Closed-form bounds for a C₂₄H₁₆ hydrocarbon with five hexagons in the Hubbard model

The molecule is C₂₄H₁₆, with the SMILES C=C1C=CC2=C3C(=CC=C2)C=C2C=CC(C4=CC=CC=C4)=CC2=C13. Its 24 carbons, numbered in that order, have one π orbital each, and the 28 bonds are 1–2–…–10, 11–12–…–21, 22–23–24, 2–24, 5–10, 6–24, 7–11, 12–23, 15–22 and 16–21. The Hamiltonian is H = −t Σ hᵢⱼ + U Σ nᵢ↑nᵢ↓, where hᵢⱼ = Σσ (c†ᵢσ cⱼσ + h.c.) hops along a bond. Here t = 1 and U = 3, so energies are in units of t.

We bracket E₀, the lowest energy of this finite lattice model with 24 π electrons, from the bond graph and its spectrum. Working figures are rounded, while bounds come from interval arithmetic.

Bounds are rounded outwards (lower ones down, upper ones up), and working figures to the nearest. Gaps and percentages come from the printed bounds, and a percentage after “at least” is rounded down.

The graph is bipartite, with the 12 atoms 1, 3, 5, 7, 9, 12, 14, 16, 18, 20, 22 and 24 on one sublattice and 12 on the other, so by Lieb's theorem the ground state has spin 0. Its adjacency matrix A has no zero eigenvalues, and the eigenvalues are ±x, where y = x² solves y¹² − 28y¹¹ + 337y¹⁰ − … + 64 = 0. So x = 2.5551, 2.2563, 1.9818, 1.8589, 1.5782, 1.2862, 1.1882, 1.0972, 1, 0.8279, 0.7012 and 0.2452. Dropping the repulsion gives E₀ ≥ −2Σx ≥ −33.153.

At half filling the repulsion equals 1.5Σ(nᵢ − 1)². Give each atom all of its repulsion and half of each hop. Its d neighbours act as one orbital with hopping √d/2, so that star's lowest energy is 0.75 − √(0.5625 + d). With one of degree 1, 14 of degree 2 and nine of degree 3, E₀ ≥ −0.5000 − 14×0.8508 − 9×1.1375 = −22.6487.

Langer and Mattis's bound splits H − 18 by spin, into two copies of Tσ + 0.75Σsᵢ(nᵢσ − ½), where Tσ is one spin's hopping and sᵢ = 2nᵢ,−σ − 1 = ±1 is conserved. With s the diagonal matrix of those signs, each is at least −½tr√(A² + 0.5625 − 0.75(As + sA)). Changing sign on one sublattice reverses only the last term, so by concavity it can be dropped:
E₀ ≥ 18 − tr√(A² + 0.5625) ≈ 18 − 2(2.6629 + 2.3777 + 2.1190 + 2.0045 + 1.7473 + 1.4889 + 1.4051 + 1.3290 + 1.2500 + 1.1171 + 1.0267 + 0.7891) = −20.6346, and the certified bound is E₀ ≥ −20.635.

Counting closed walks avoids the eigenvalues. From tr A² = 56, Jensen's inequality gives E₀ ≥ 18 − 24√(7/3 + 0.5625) ≥ −22.842. The graph has 28 bonds, 41 two-bond paths, 60 three-bond paths, nine three-armed stars and five 6-cycles, so tr A⁴ = 2×28 + 4×41 = 220 and tr A⁶ = 2×28 + 12×41 + 6×60 + 12×9 + 12×5 = 1076. The Gauss rule with these moments of y = x² has nodes at the roots of 134y² − 844y + 741, 1.05451 and 5.24400, with weights 16.67410 and 7.32590. It can only overestimate √(y + 0.5625), whose fourth derivative is negative, so E₀ ≥ −20.857, which recovers 90% of the 2.207 that Jensen lost.

For upper bounds, let the two spins fill the negative levels of −A with opposite staggered potentials ±Δ. At Δ = 0.8, with ω = √(x² + Δ²), each eigenvalue ±x contributes −x²/ω to the hopping energy and Δ/ω to the total staggered moment.

x | eigenvalues | ω | x²/ω | Δ/ω
2.5551 | 2 | 2.677 | 2.439 | 0.299
2.2563 | 2 | 2.394 | 2.127 | 0.334
1.9818 | 2 | 2.137 | 1.838 | 0.374
1.8589 | 2 | 2.024 | 1.707 | 0.395
1.5782 | 2 | 1.769 | 1.408 | 0.452
1.2862 | 2 | 1.515 | 1.092 | 0.528
1.1882 | 2 | 1.432 | 0.986 | 0.559
1.0972 | 2 | 1.358 | 0.886 | 0.589
1.0000 | 2 | 1.281 | 0.781 | 0.625
0.8279 | 2 | 1.151 | 0.595 | 0.695
0.7012 | 2 | 1.064 | 0.462 | 0.752
0.2452 | 2 | 0.837 | 0.072 | 0.956

The hopping energy is −28.786, and the moment per atom is m = 0.5465. Each atom's double occupancy is (1 − mᵢ²)/4, and uneven moments only lower the total, so this spin-density wave's repulsion is at most 18(1 − m²) ≈ 12.624, and E₀ ≤ −16.161. A self-consistent unrestricted determinant reaches −16.249, with |n↑ − n↓| = 0.81 (1), 0.63 (11), 0.61 (22), 0.60 (3, 4, 8, 10), 0.59 (13), 0.58 (14, 17, 21), 0.57 (9, 19), 0.56 (18, 20), 0.50 (24), 0.49 (2, 15), 0.48 (16), 0.47 (5, 23) and 0.46 (6, 7, 12) on the atoms in brackets.

The free determinant Φ can also be mixed with Σ(nᵢ↑ − ½)(nᵢ↓ − ½)Φ. Φ's bond orders pᵢⱼ = (sign A)ᵢⱼ run from 0.377 on 15–16 to 0.801 on 3–4. Before rounding, they have Σp⁴ = 4.169 over all pairs and Σp³ = 6.318 over bonds. By Wick's theorem the new state has norm² v = (24 + 2×4.169)/16 = 2.021, and lies (33.152 + 2×6.318)/(4v) = 5.664 above Φ. This two-state mixture has about −15.152 + 2.832 − √(2.832² + 9v), and gives E₀ ≤ −17.439.

A product of singlets puts the six-electron ground state on the hexagons {2, 3, 4, 5, 6, 24}, {12, 13, 14, 15, 22, 23} and {16, 17, 18, 19, 20, 21} (at most −4.4333 each) and the two-electron one on 7–11 and 9–10 (1.5 − √6.25 = −1.0000 each), and leaves one electron on each of atoms 1 and 8. The other eight bonds average to zero, so E₀ ≤ −15.299.

With the two-state mixture, −20.635 ≤ E₀ ≤ −17.439, a gap of 18% of that state's binding energy from separate atoms. A matrix-product state of bond dimension 200 reaches −18.771, so at least 41% of that gap is on the upper side. The ground state is also a trial state at any other U′, with energy E₀ + (U′ − 3)D, where D = Σ⟨nᵢ↑nᵢ↓⟩. Langer and Mattis's bound is −27.897 at U′ = 1 and −14.327 at U′ = 6, so (−14.327 + 18.771)/3 ≤ D ≤ (−18.771 + 27.897)/2. The mean double occupancy D/24 therefore lies between 0.061 and 0.191.